How much do the electrons of Am²⁺ repel?

The americium ion Am²⁺ has 93 electrons and a fixed nucleus, with H = Σᵢ(−½∇ᵢ² − 95/rᵢ) + W (continuum, nonrelativistic, atomic units), where W sums 1/rᵢⱼ over 4278 pairs. Bound ⟨W⟩ and ⟨Σ1/rᵢ⟩ in an exact ground state, of energy E.

Bounds are rounded outwards (lower ones down, upper ones up). The gap and percentages come from the printed numbers.

The Hartree–Fock determinant [Rn] 5f⁷ ⁸S° gives E ≤ −27695. So for any number t, a lower bound L on H + tW gives, in the ground state, t⟨W⟩ ≥ L − E ≥ L + 27695. Smearing the 93 electrons to Gaussians of width s lowers their repulsion, and their difference from a screening charge (charges q shaped like exp(−r²/a²)) has a positive Coulomb energy. Dropping that square gives Onsager's inequality W ≥ Σᵢu(rᵢ) − D, with u(r) = maxₛ[Σq erf(r/√(a² + s²))/r − 1/(√(2π)s)] and D = ΣΣqq′/√(π(a² + a′²)). That leaves independent electrons, whose lowest levels we add up. At t = 0, (q, a) = (3.9, 0.023), (15.6, 0.083), (38.5, 0.26), (33.3, 0.84) gives D ≤ 10677.84 (the unrounded sum of self-energies near 264, 1170, 2274, 527 and cross terms near 797, 649, 174, 2483, 694, 1645). At a few radii, with one term for each Gaussian and the smeared electron's self-energy last, adding the terms as rounded:

r | best s | u(r) | screened charge 95 − ru
0.01 | 0.012 | 162 + 209 + 167 + 45 − 33 = 550 | 89.5
0.03 | 0.016 | 113 + 200 + 166 + 45 − 25 = 499 | 80.0
0.1 | 0.035 | 39.0 + 137.8 + 157.9 + 44.5 − 11.4 = 367.8 | 58.2
0.3 | 0.083 | 13.0 + 52.0 + 112.9 + 42.7 − 4.8 = 215.8 | 30.3
1 | 0.29 | 3.90 + 15.60 + 38.49 + 29.59 − 1.38 = 86.20 | 8.8
3 | 1.2 | 1.30 + 5.20 + 12.83 + 11.06 − 0.33 = 30.06 | 4.8

Lower bounds on the filled levels of −½∇² − 95/r + u are 1s² −3978.39, 2s² −699.91, 2p⁶ −679.69, 3s² −180.80, 3p⁶ −170.44, 3d¹⁰ −150.57, 4s² −47.59, 4p⁶ −42.67, 4d¹⁰ −33.35, 4f¹⁴ −20.43, 5s² −11.36, 5p⁶ −9.36, 5d¹⁰ −5.81, 6s² −2.56, 6p⁶ −2.02, 5f⁷ −1.68, so E ≥ −17461.38 − 10677.84 ≥ −28140. That gap, 445 or 1.6% of the upper bound's size, gets divided by t, so t can't be small, while a large t distorts the atom.

The ground state's kinetic energy is |E| (virial theorem), so rescaling it gives the sharper 2|E| − t⟨W⟩ ≤ 2√(|E||L|). As |E| − √(|E||L|) grows with |E| here, 27695 may stand for |E|. The table shows both versions.

t | L | ⟨W⟩, plain | ⟨W⟩, rescaled
−1 | −42057 | ≤ 14362 | ≤ 12868
−0.7 | −37160 | ≤ 13522 | ≤ 12530
−0.5 | −34224 | ≤ 13058 | ≤ 12368
−0.3 | −31561 | ≤ 12887 | ≤ 12466
−0.2 | −30341 | ≤ 13230 | ≤ 12929
−0.15 | −29759 | ≤ 13760 | ≤ 13513
−0.07 | −28869 | ≤ 16772 | ≤ 16598
0.07 | −27462 | ≥ 3328 | ≥ 3335
0.15 | −26749 | ≥ 6306 | ≥ 6361
0.2 | −26332 | ≥ 6815 | ≥ 6900
0.3 | −25564 | ≥ 7103 | ≥ 7245
0.5 | −24260 | ≥ 6870 | ≥ 7097
0.7 | −23233 | ≥ 6374 | ≥ 6654

At t = −0.5, with u and D multiplied by 0.5, (q, a) = (2.3, 0.017), (9.4, 0.056), (30.7, 0.15), (50.5, 0.39) gives 0.5D ≤ 7364.62 (the unrounded sum of self-energies near 62.1, 315, 1253, 1304 and cross terms near 208, 264, 168, 1017, 680, 2093) and, per electron, the lower bounds 1s² −4199.78, 2s² −872.57, 2p⁶ −861.48, 3s² −306.49, 3p⁶ −300.07, 3d¹⁰ −287.73, 4s² −138.13, 4p⁶ −134.54, 4d¹⁰ −127.66, 4f¹⁴ −117.94, 5s² −75.14, 5p⁶ −73.17, 5d¹⁰ −69.45, 5f¹⁴ −64.34, 5g −58.41, so H + tW ≥ −26858.51 − 7364.62 ≥ −34224. Hence ⟨W⟩ ≤ 2(27695 − √(27695 × 34224))/(−0.5) ≤ 12368.

At t = 0.3, with u and D multiplied by 1.3, (q, a) = (4.3, 0.024), (17.3, 0.094), (36.2, 0.32), (16.2, 1.1) gives 1.3D ≤ 10105.33 (the unrounded sum of self-energies near 400, 1651, 2124, 124 and cross terms near 1125, 712, 92.9, 2754, 372, 751) and, per electron, the lower bounds 1s² −3895.58, 2s² −644.05, 2p⁶ −619.31, 3s² −147.89, 3p⁶ −135.90, 3d¹⁰ −113.04, 4s² −29.64, 4p⁶ −24.57, 4d¹⁰ −15.21, 5s² −3.85, 4f¹⁴ −2.92, 5p⁶ −2.30, 6s² −0.03, 15 at the edge of the continuum −0.01, 6p⁶ −0.01, 7s² −0.01, so H + tW ≥ −15458.17 − 10105.33 ≥ −25564. Hence ⟨W⟩ ≥ 2(27695 − √(27695 × 25564))/0.3 ≥ 7245.

So 7245 ≤ ⟨W⟩ ≤ 12368, around the determinant's 10294. The width is 50% of that value and 12 times the energy gap, and rescaling removed 11% of the plain interval. The virial theorem also gives 95⟨Σ1/rᵢ⟩ = ⟨W⟩ + 2|E|, so ⟨Σ1/rᵢ⟩ is between (7245 + 55390)/95 ≥ 659 and (12368 + 56280)/95 ≤ 723. The determinant has 2 × 94.4 + 2 × 22.4 + 6 × 22.5 + 2 × 8.9 + 6 × 8.8 + 10 × 8.8 + 2 × 4.0 + 6 × 4.0 + 10 × 3.8 + 14 × 3.6 + 2 × 1.9 + 6 × 1.8 + 10 × 1.6 + 7 × 1.1 + 2 × 0.8 + 6 × 0.7 ≈ 692, subshell by subshell. The ratio of repulsion to nuclear attraction, ⟨W⟩/(⟨W⟩ + 2|E|), lies between 0.114 and 0.183.